Is there a gap in a qutrit chain with the moves 01 ↔ 21 and 11 ↔ 12?

Each site of an infinite chain has the states |0⟩, |1⟩, |2⟩, and H = Σhᵢ, where hᵢ acts on 2 consecutive sites as P₁ + P₂ + (1/2)P₃, with orthogonal projectors on
P₁: |01⟩ − |21⟩
P₂: 2|11⟩ − |12⟩
P₃: the span of |10⟩, |20⟩
Bound Δ, the infimum of the positive spectrum over all finite defects and domain walls between zero-energy states.

All bounds are rounded outwards (lower ones down, upper ones up). The percentage width comes from the printed bounds, as does the percentage after “at least”, which is rounded down.

Up to period 3, the repeating patterns on which no term acts are 0 and 2.

Upper bounds. H maps a finite defect in such patterns only to other shapes and positions of it, and any positive level among these is at least Δ. A search of hundreds of defects for low levels gave these examples:
- …000 102 000… and …000 2102 000… form a closed class, which stays in place. On it 2H = [[3,−1], [−1,3]]. Here the lowest level is 1.
- …222 1 000… and …222 01 000… form a closed class, which stays in place. On it 2H = [[2,−1], [−1,3]]. Here the lowest level is (5 − √5)/4 ≤ 0.6910.
- …222 000… cannot move. On it H = 1/2.
- …000 1 222… reaches more than 1000 shapes. Keeping 3, 10, 40, 200, 1000 of them, always adding the narrowest neighbour (widths up to 2, 4, 5, 7, 9), and minimizing ⟨H²⟩/⟨H⟩, which ignores zero modes, gives Δ ≤ 0.952, 0.0996, 0.0283, 0.015577, 0.0155077.

On 3 sites, h₁+h₂ splits the strings on which it acts into connected classes:
001 021: [[1,−1], [−1,1]]/2, eigenvalues 0, 1
010 210 (and 1 more with this spectrum): [[2,−1], [−1,2]]/2, eigenvalues 1/2, 3/2
011 012 211 212: [[13,−4,−5,0], [−4,7,0,−5], [−5,0,13,−4], [0,−5,−4,7]]/10, eigenvalues 0, 1 (×2), 2
020 (and 5 more with this spectrum): 1/2
101 111 112 121 122: [[10,0,0,−5,0], [0,16,−4,−4,0], [0,−4,10,0,−4], [−5,−4,0,7,0], [0,0,−4,0,2]]/10, characteristic polynomial 500x⁵ − 2250x⁴ + 3425x³ − 2000x² + 333x − 4, eigenvalues 0.0130, 0.247, 0.965, 1.33, …
201 221: [[2,−1], [−1,1]]/2, characteristic polynomial 4x² − 6x + 1, eigenvalues (3 − √5)/4, (3 + √5)/4

Lower bounds. Let εₘ be the least nonzero level of m consecutive terms with open ends. Terms more than 1 apart commute, so their products are ≥ 0, and ‖h‖ ≤ 1. Squaring the block and adding its translates, as Knabe did, then gives Δ ≥ (mεₘ − 1)/(m − 1), which no length below makes positive. More flexibly, a semidefinite program makes Σᵢⱼhᵢhⱼ/(m − |i − j|) − γΣhᵢ/m + Y⊗1 − 1⊗Y ≥ 0 on the block, where Y acts on the excited states of m − 1 terms, within each class of strings that they connect. Over all translates Y cancels and only distant products are missing, so H² ≥ γH and Δ ≥ γ.
m | largest matrix | εₘ ≥ | in the class of | unknowns in Y | γ | seconds
2 | 5 | 0.0130 | 101 | 4 | fails (≈ −0.84) | 0.02
3 | 12 | 0.0130 | 0101 | 37 | 0.00366 | 0.08
4 | 29 | 0.0130 | 00101 | 220 | 0.01489 | 0.3
5 | 70 | 0.0130 | 000101 | 1227 | 0.015484 | 1
6 | 169 | 0.0130 | 0000101 | 6974 | 0.0155061 | 39

What mattered at m = 5. Each version of that inequality is limited by a worst block state (uncertified), whose products at distance 0, 1, … add up to about the best γ, in units of its energy. With Y = 0 it has ≈0, ≈0, ≈0, 52, 48% of its energy on successive terms, whereas Y forces equal shares.
version | % of its energy in the leading parts of h | products by distance | γ
Y = 0 | P₂: 78, P₁: 13, P₃: 9 | 0.953, −1.171, ≈0, ≈0, ≈0 | none
no products beyond distance 1 | P₂: 80, P₃: 10, P₁: 10 | 0.949, −1.039 | none
full | P₂: 81, P₁: 10, P₃: 9 | 0.9526, −1.0130, 0.0728, 0.0029, 0.0002 | 0.015484

So 0.0155061 ≤ Δ ≤ 0.0155077, a width of 0.010% of the upper bound. The level ε₆ ≤ 0.0131, with ≈0, ≈0, ≈0, ≈0, 54, 46% of its energy on successive terms, lies at least 15% below Δ: the ends put it inside the bulk gap.